From DQ towards DQG, one inequality at a time: NSO with N–S at 2.2 Å, (5e, 5o)

The model geometry is Cs, with these bond lengths in Å: N–S 1.52; S–O 1.47. Angle: O–S–N 123°. From there N–S is set to 2.2 Å, the pieces moving rigidly. H is the Coulomb Hamiltonian of 5 electrons in the 5 natural orbitals of a ²A′ CASSCF/cc-pVDZ solution, with 13 inner orbitals (11 a′, 2 a″) kept full. This finite model is defined by its integrals in double precision, and its lower bounds say nothing about the continuum.

Orbitals (Cs labels; main atomic weights):
1 (a′): σ(N–S); N 2p 53%, S 3p 33%
2 (a″): mixed π; N 2p 52%, S 3p 25%
3 (a′): N 2p
4 (a″): π*(N–S, S–O); N 2p 47%, S 3p 32%
5 (a′): σ*(N–S); N 2p 44%, S 3p 41%

The determinant Φ with occupations |22100⟩ and unpaired spins up lies at −526.5154 hartree. E is H's lowest doublet eigenvalue, in millihartree (mEh) from there, and −E will be called the correlation energy. Starting from the DQ lower bound, how much does each short violated inequality of type G buy?

Energy bounds are rounded outwards (lower ones down, upper ones up). The gaps and percentages that follow come from the printed numbers.

⟨H⟩ is linear in the one- and two-electron density matrices (the moments), so its minimum under conditions that every state obeys is a lower bound, here certified in interval arithmetic. The minimizing moments are called the optimum. With annihilators a, occupations n = a†a and their total N, ⟨B†B⟩ ≥ 0 for any linear combination B of monomials aa (D), a†a† (Q) or a†a (G). With S_z = S = 1/2, the sum rules are ⟨X(N↑ − 3)⟩ = ⟨X(N↓ − 2)⟩ = ⟨XS₊⟩ = 0 for X = 1 or a†a.

Full CI (39 ²A′ functions) gives a state Ψ with the leading weights |22100⟩ 0.520, |20120⟩ 0.166, |21110⟩ 0.140, |11111⟩ 0.048, |02102⟩ 0.041, |00122⟩ 0.029 and occupations 1.739, 1.381, 1.000, 0.620, 0.261. With such a weight, Φ may lie well above the Hartree–Fock determinant, which would make relative gaps look smaller. Ψ proves E ≤ −210.23 and is numerically exact, so a lower bound's gap to that is its own slack. DQ gives E ≥ −654.5, a gap of 211% of the correlation energy, and DQG gives E ≥ −217.70 (3.6%, in 0.1 s). Each step below finds a few monomials that expose a violation in the last optimum, imposes the condition on all their combinations (a small block of its matrix), and minimizes again. Progress is given as a share of the way from DQ to DQG. Moments are uncertified, and those of the DQ optimum include the occupations 1.295, 1.301, 1.046, 0.697, 0.662.

Step 1. The optimum violates G on orbitals 1 [σ(N–S)], 2 [mixed π], 4 [π*(N–S, S–O)] and 5 [σ*(N–S)]. Take B₁ = a†₄↑a₂↑, B₂ = a†₂↓a₄↓ and B₃ = a†₁↓a₅↓.
rounded mean of | Ψ | DQ
B₁†B₁ = n₂↑(1−n₄↑) = n₂↑ − n₂↑n₄↑ | 0.626 | 0.636
B₂†B₂ = (1−n₂↓)n₄↓ = n₄↓ − n₂↓n₄↓ | 0.245 | 0.332
B₃†B₃ = (1−n₁↓)n₅↓ = n₅↓ − n₁↓n₅↓ | 0.104 | 0.321
B₁†B₂ = a†₂↑a₄↑a†₂↓a₄↓ = a†₂↑a†₂↓a₄↓a₄↑ | −0.346 | −0.470
B₁†B₃ = a†₂↑a₄↑a†₁↓a₅↓ = −a†₁↓a†₂↑a₅↓a₄↑ | 0.102 | 0.480
B₂†B₃ = a†₄↓a₂↓a†₁↓a₅↓ = −a†₁↓a†₄↓a₅↓a₂↓ | −0.077 | −0.001
For B = B₁ + B₂ − B₃, the last column gives ⟨B†B⟩ = 0.636 + 0.332 + 0.321 − 2×0.470 − 2×0.480 + 2×0.001 = −0.609, against 0.233 in Ψ. Then E ≥ −652.5, up by 2.0, and 0.5% of the way.

Step 2. The optimum violates G on orbitals 1 [σ(N–S)], 2 [mixed π], 4 [π*(N–S, S–O)] and 5 [σ*(N–S)]. Take B₁ = a†₂↑a₁↑ and B₂ = a†₄↓a₅↓.
rounded mean of | Ψ | after step 1
B₁†B₁ = n₁↑(1−n₂↑) = n₁↑ − n₁↑n₂↑ | 0.222 | 0.021
B₂†B₂ = (1−n₄↓)n₅↓ = n₅↓ − n₄↓n₅↓ | 0.084 | 0.009
B₁†B₂ = a†₁↑a₂↑a†₄↓a₅↓ = a†₁↑a†₄↓a₅↓a₂↑ | 0.080 | 0.193
In the last column the cross term's size exceeds the Cauchy–Schwarz limit √(0.021×0.009) = 0.014. For B = B₁ − B₂, ⟨B†B⟩ = 0.021 + 0.009 − 2×0.193 = −0.356, against 0.146 in Ψ. Then E ≥ −650.8, up by 1.7, and 0.8% of the way.

Step 3. The optimum violates G on orbitals 1 [σ(N–S)], 2 [mixed π], 4 [π*(N–S, S–O)] and 5 [σ*(N–S)]. Take B₁ = a†₄↓a₂↓, B₂ = a†₂↑a₄↑ and B₃ = a†₁↓a₅↓.
rounded mean of | Ψ | after step 2
B₁†B₁ = n₂↓(1−n₄↓) = n₂↓ − n₂↓n₄↓ | 0.624 | 0.598
B₂†B₂ = (1−n₂↑)n₄↑ = n₄↑ − n₂↑n₄↑ | 0.243 | 0.366
B₃†B₃ = (1−n₁↓)n₅↓ = n₅↓ − n₁↓n₅↓ | 0.104 | 0.337
B₁†B₂ = a†₂↓a₄↓a†₂↑a₄↑ = a†₂↑a†₂↓a₄↓a₄↑ | −0.346 | −0.337
B₁†B₃ = a†₂↓a₄↓a†₁↓a₅↓ = −a†₁↓a†₂↓a₅↓a₄↓ | −0.019 | 0.421
B₂†B₃ = a†₄↑a₂↑a†₁↓a₅↓ = −a†₁↓a†₄↑a₅↓a₂↑ | 0.020 | 0.214
For B = B₁ + B₂ − B₃, the last column gives ⟨B†B⟩ = 0.598 + 0.366 + 0.337 − 2×0.337 − 2×0.421 − 2×0.214 = −0.643, against 0.277 in Ψ. Then E ≥ −648.3, up by 2.5, and 1.4% of the way.

Step 4. The optimum violates G on orbitals 1 [σ(N–S)], 2 [mixed π], 4 [π*(N–S, S–O)] and 5 [σ*(N–S)]. Take B₁ = a†₅↑a₂↓ and B₂ = a†₁↑a₄↓.
rounded mean of | Ψ | after step 3
B₁†B₁ = n₂↓(1−n₅↑) = n₂↓ − n₂↓n₅↑ | 0.558 | 0.360
B₂†B₂ = (1−n₁↑)n₄↓ = n₄↓ − n₁↑n₄↓ | 0.046 | 0.121
B₁†B₂ = a†₂↓a₅↑a†₁↑a₄↓ = a†₁↑a†₂↓a₅↑a₄↓ | −0.105 | −0.453
In the last column the cross term's size exceeds the Cauchy–Schwarz limit √(0.360×0.121) = 0.209. For B = B₁ + B₂, ⟨B†B⟩ = 0.360 + 0.121 − 2×0.453 = −0.425, against 0.394 in Ψ. Then E ≥ −646.7, up by 1.6, and 1.8% of the way.

Step 5. The optimum violates G on orbitals 1 [σ(N–S)], 3 [N 2p] and 5 [σ*(N–S)]. Take B₁ = a†₃↑a₁↓ and B₂ = a†₃↑a₅↓.
rounded mean of | Ψ | after step 4
B₁†B₁ = n₁↓(1−n₃↑) = n₁↓ − n₁↓n₃↑ | 0.093 | 0.059
B₂†B₂ = (1−n₃↑)n₅↓ = n₅↓ − n₃↑n₅↓ | 0.011 | 0.025
B₁†B₂ = (1 − n₃↑)a†₁↓a₅↓ | −0.001 | −0.139
In the last column the cross term's size exceeds the Cauchy–Schwarz limit √(0.059×0.025) = 0.038. For B = B₁ + B₂, ⟨B†B⟩ = 0.059 + 0.025 − 2×0.139 = −0.194, against 0.102 in Ψ. Then E ≥ −646.4, up by 0.3, and 1.9% of the way.

Step 6. The optimum violates G on orbitals 1 [σ(N–S)], 2 [mixed π], 4 [π*(N–S, S–O)] and 5 [σ*(N–S)]. Take B₁ = a†₅↓a₁↓, B₂ = a†₄↑a₂↑ and B₃ = a†₁↑a₅↑.
rounded mean of | Ψ | after step 5
B₁†B₁ = n₁↓(1−n₅↓) = n₁↓ − n₁↓n₅↓ | 0.843 | 0.606
B₂†B₂ = n₂↑(1−n₄↑) = n₂↑ − n₂↑n₄↑ | 0.626 | 0.520
B₃†B₃ = (1−n₁↑)n₅↑ = n₅↑ − n₁↑n₅↑ | 0.104 | 0.340
B₁†B₂ = a†₁↓a₅↓a†₄↑a₂↑ = −a†₁↓a†₄↑a₅↓a₂↑ | 0.020 | 0.036
B₁†B₃ = a†₁↓a₅↓a†₁↑a₅↑ = a†₁↑a†₁↓a₅↓a₅↑ | −0.264 | −0.408
B₂†B₃ = a†₂↑a₄↑a†₁↑a₅↑ = −a†₁↑a†₂↑a₅↑a₄↑ | −0.021 | 0.358
For B = B₁ − B₂ + 2B₃, the last column gives ⟨B†B⟩ = 0.606 + 0.520 + 4×0.340 − 2×0.036 − 4×0.408 − 4×0.358 = −0.650, against 0.873 in Ψ. Then E ≥ −645.2, up by 1.2, and 2.1% of the way.

Step 7. The optimum violates G on orbitals 1 [σ(N–S)], 3 [N 2p] and 5 [σ*(N–S)]. Take B₁ = a†₅↑a₃↓ and B₂ = a†₁↑a₃↓.
rounded mean of | Ψ | after step 6
B₁†B₁ = n₃↓(1−n₅↑) = n₃↓ − n₃↓n₅↑ | 0.093 | 0.107
B₂†B₂ = (1−n₁↑)n₃↓ = n₃↓ − n₁↑n₃↓ | 0.011 | −0.010
B₁†B₂ = −n₃↓a†₁↑a₅↑ | −0.001 | −0.178
The last column's −0.010 for B₂ is already impossible, and the cross term makes it worse. For B = B₁ + B₂, ⟨B†B⟩ = 0.107 − 0.010 − 2×0.178 = −0.259, against 0.102 in Ψ. Then E ≥ −644.5, up by 0.7, and 2.3% of the way.

Step 8. The optimum violates G on orbitals 2 [mixed π], 3 [N 2p] and 4 [π*(N–S, S–O)]. Take B₁ = a†₃↑a₂↓ and B₂ = a†₃↑a₄↓.
rounded mean of | Ψ | after step 7
B₁†B₁ = n₂↓(1−n₃↑) = n₂↓ − n₂↓n₃↑ | 0.018 | 0.037
B₂†B₂ = (1−n₃↑)n₄↓ = n₄↓ − n₃↑n₄↓ | 0.008 | −0.011
B₁†B₂ = (1 − n₃↑)a†₂↓a₄↓ | −0.001 | 0.122
The last column's −0.011 for B₂ is already impossible, and the cross term makes it worse. For B = B₁ − B₂, ⟨B†B⟩ = 0.037 − 0.011 − 2×0.122 = −0.218, against 0.028 in Ψ. Then E ≥ −644.0, up by 0.5, and 2.4% of the way.

Step 9. The optimum violates G on orbitals 2 [mixed π], 3 [N 2p] and 4 [π*(N–S, S–O)]. Take B₁ = a†₄↑a₃↓ and B₂ = a†₂↑a₃↓.
rounded mean of | Ψ | after step 8
B₁†B₁ = n₃↓(1−n₄↑) = n₃↓ − n₃↓n₄↑ | 0.018 | 0.055
B₂†B₂ = (1−n₂↑)n₃↓ = n₃↓ − n₂↑n₃↓ | 0.008 | 0.050
B₁†B₂ = −n₃↓a†₂↑a₄↑ | −0.001 | 0.188
In the last column the cross term's size exceeds the Cauchy–Schwarz limit √(0.055×0.050) = 0.052. For B = B₁ − B₂, ⟨B†B⟩ = 0.055 + 0.050 − 2×0.188 = −0.271, against 0.028 in Ψ. Then E ≥ −643.5, up by 0.5, and 2.5% of the way.

Step 10. The optimum violates G on orbitals 2 [mixed π], 3 [N 2p], 4 [π*(N–S, S–O)] and 5 [σ*(N–S)]. Take B₁ = a†₂↑a₃↓ and B₂ = a†₄↑a₅↓.
rounded mean of | Ψ | after step 9
B₁†B₁ = (1−n₂↑)n₃↓ = n₃↓ − n₂↑n₃↓ | 0.008 | 0.087
B₂†B₂ = (1−n₄↑)n₅↓ = n₅↓ − n₄↑n₅↓ | 0.050 | 0.011
B₁†B₂ = a†₃↓a₂↑a†₄↑a₅↓ = a†₃↓a†₄↑a₅↓a₂↑ | 0.000 | 0.108
In the last column the cross term's size exceeds the Cauchy–Schwarz limit √(0.087×0.011) = 0.031. For B = B₁ − B₂, ⟨B†B⟩ = 0.087 + 0.011 − 2×0.108 = −0.118, against 0.058 in Ψ. Then E ≥ −643.5, with no visible gain.

Some later steps, taken in the same way:
step | type | the block's lowest eigenvalue | E ≥ | of the way | gap over −E
15 | G | −0.056 | −642.1 | 2.8% | 205%
20 | G | −0.042 | −640.5 | 3.2% | 205%
30 | G | −0.019 | −639.6 | 3.4% | 204%
40 | G | −0.0068 | −639.0 | 3.5% | 204%

At step 10, withdrawing the block of step 1, 2, 3, 4, 5, 6, 7, 8, 9 or 10 would cost 1.8, under 0.1, 2.3, 2.3, 1.3, 2.5, 1.2, 0.8, 0.3 or under 0.1 mEh. After step 40, the whole matrix still has an eigenvalue of −0.82 in G.